Borromean windows of AAAAB and its parts, in hollow wells

Particles move in the three-dimensional continuum at zero total momentum, with H = Σkᵢpᵢ² + gΣxᵢⱼ v(rᵢⱼ), p = −i∇ and v(r) = −r exp(−r). Here k = ħ²/2m is 1/10 for A and 1 for B, and x is 0.18 for AA and 1 for AB. Like particles are bosons. For AAA, AAB, AAAA, AAAB and AAAAB, numbered as written, bound the critical g above which H has negative spectrum. Which can be bound while none of their parts is?

Bounds are rounded outwards (lower ones down, upper ones up), which can only narrow a proved window. The table's ratios come from the printed bounds, and are also rounded outwards.

Counting nodes at zero energy shows that p² + gv first binds at g₀ ∈ [0.67668, 0.67669]. So a pair binds at g₀(kᵢ + kⱼ)/x, which is in [0.7518, 0.7519] for AA and [0.7443, 0.7444] for AB.
If the kinetic energy T is at least Σaᵢⱼpᵢⱼ², with each pᵢⱼ conjugate to rᵢⱼ, then H ≥ 0 for g ≤ g₀ min(a/x). The naive shares (kᵢ + kⱼ)/(number of bodies − 1) drop each pair's overall motion, and Hall and Post's (kᵢ + kⱼ)(mᵢ + mⱼ)/Σm do not. Better still, take a simplex with squared edges Dᵢⱼ, put (Dⱼₗ − Dᵢₗ)/2Dᵢⱼ of each spectator's pₗ into pᵢⱼ, match T whenever pᵢ = −pⱼ and the rest vanish, and tune D until a is nearly proportional to x. Shares and their equations are exact rationals, used unrounded, and decimals of a/x are rounded down. In the other direction, a trial state has negative energy above g = ⟨T⟩/⟨−Σxv⟩.

AAA. For AA, the naive a/x = 5/9 gives 0.3759, and Hall and Post's 20/27 gives 0.5012. A Gaussian with ⟨r²⟩ ≈ 32.5 has ⟨T⟩ ≤ 0.02773 and ⟨Σxv⟩ ≤ −0.03754, so its energy is negative from g = 0.7387.

AAB. For AA and AB, the naive a/x = (5/9, 11/20) gives 0.3721, and Hall and Post's (1.058, 0.5761) gives 0.3898. Edges D₁₂ = 11 and D₁₃ = 23 give p₁₂ = (p₁ − p₂)/2 and p₁₃ = (p₁ − p₃)/2 + (6/23)p₂. Matching needs
a₁₂ + 0.1144 a₁₃ ≈ 0.2
(1/4) a₁₂ + 1.5789 a₁₃ ≈ 1.1
so T ≈ 0.1225 p₁₂² + 0.6773 (p₁₃² + p₂₃²). Now a/x ≥ (0.6807, 0.6772), and nothing binds up to 0.4582. A Gaussian with ⟨r²⟩ ≈ (19.1, 35.6) has ⟨T⟩ ≤ 0.1003 and ⟨Σxv⟩ ≤ −0.1471, so its energy is negative from g = 0.6819.

AAAA. For AA, the naive a/x = 10/27 gives 0.2506, and Hall and Post's 5/9 gives 0.3759. A Gaussian with ⟨r²⟩ ≈ 32.5 has ⟨T⟩ ≤ 0.04159 and ⟨Σxv⟩ ≤ −0.07508, so its energy is negative from g = 0.5540.

AAAB. For AA and AB, the naive a/x = (10/27, 11/30) gives 0.2481, and Hall and Post's (0.7168, 0.3903) gives 0.2641. Edges D₁₂ = 23 and D₁₄ = 45 give p₁₂ = (p₁ − p₂)/2 and p₁₄ = (p₁ − p₄)/2 + (11/45)(p₂ + p₃). Matching needs
(3/2) a₁₂ + 0.1306 a₁₄ ≈ 0.2
(1/2) a₁₂ + 2.1084 a₁₄ ≈ 1.1
so T ≈ 0.08976 (p₁₂² + p₁₃² + p₂₃²) + 0.5004 (p₁₄² + p₂₄² + p₃₄²). Now a/x ≥ (0.4986, 0.5004), and nothing binds up to 0.3373. A Gaussian with ⟨r²⟩ ≈ (21.2, 37.4) has ⟨T⟩ ≤ 0.1192 and ⟨Σxv⟩ ≤ −0.2365, so its energy is negative from g = 0.5041.

AAAAB. For AA and AB, the naive a/x = (5/18, 11/40) gives 0.1860, and Hall and Post's (0.5420, 0.2951) gives 0.1996. Edges D₁₂ = 9 and D₁₅ = 17 give p₁₂ = (p₁ − p₂)/2 and p₁₅ = (p₁ − p₅)/2 + (4/17)(p₂ + p₃ + p₄). Matching needs
2 a₁₂ + 0.1401 a₁₅ ≈ 0.2
(3/4) a₁₂ + 2.6220 a₁₅ ≈ 1.1
so T ≈ 0.07205 (p₁₂² + p₁₃² + p₁₄² + p₂₃² + p₂₄² + p₃₄²) + 0.3989 (p₁₅² + p₂₅² + p₃₅² + p₄₅²). Now a/x ≥ (0.4002, 0.3989), and nothing binds up to 0.2699. A Gaussian with ⟨r²⟩ ≈ (22.7, 38.6) has ⟨T⟩ ≤ 0.1362 and ⟨Σxv⟩ ≤ −0.3382, so its energy is negative from g = 0.4028.

Sums of correlated Gaussians (their number and time in brackets) give upper bounds. The last column is the critical g relative to the g at which one of the cluster's pairs first binds, so it is at most 1.
cluster | critical g ≥ | ≤, small basis | ≤, large basis | ratio
AAA | 0.5012 | 0.5991 (8, 0.3 s) | 0.5984 (32, 4.6 s) | [0.666, 0.796]
AAB | 0.4582 | 0.5505 (8, 0.2 s) | 0.5480 (32, 2.0 s) | [0.615, 0.737]
AAAA | 0.3759 | 0.4773 (6, 1.3 s) | 0.4766 (28, 32 s) | [0.499, 0.634]
AAAB | 0.3373 | 0.4297 (6, 0.4 s) | 0.4279 (28, 8.7 s) | [0.453, 0.575]
AAAAB | 0.2699 | 0.3529 (6, 2.7 s) | 0.3519 (28, 56 s) | [0.362, 0.473]
AAA is bound with no bound part for 0.5984 < g ≤ 0.7518. AAB is bound with no bound part for 0.5480 < g ≤ 0.7443. AAAA is bound with no bound part for 0.4766 < g ≤ 0.5012. AAAB is bound with no bound part for 0.4279 < g ≤ 0.4582. AAAAB has negative spectrum before any pair does, but AAAB is only excluded up to 0.3373, so which of them binds first is undecided.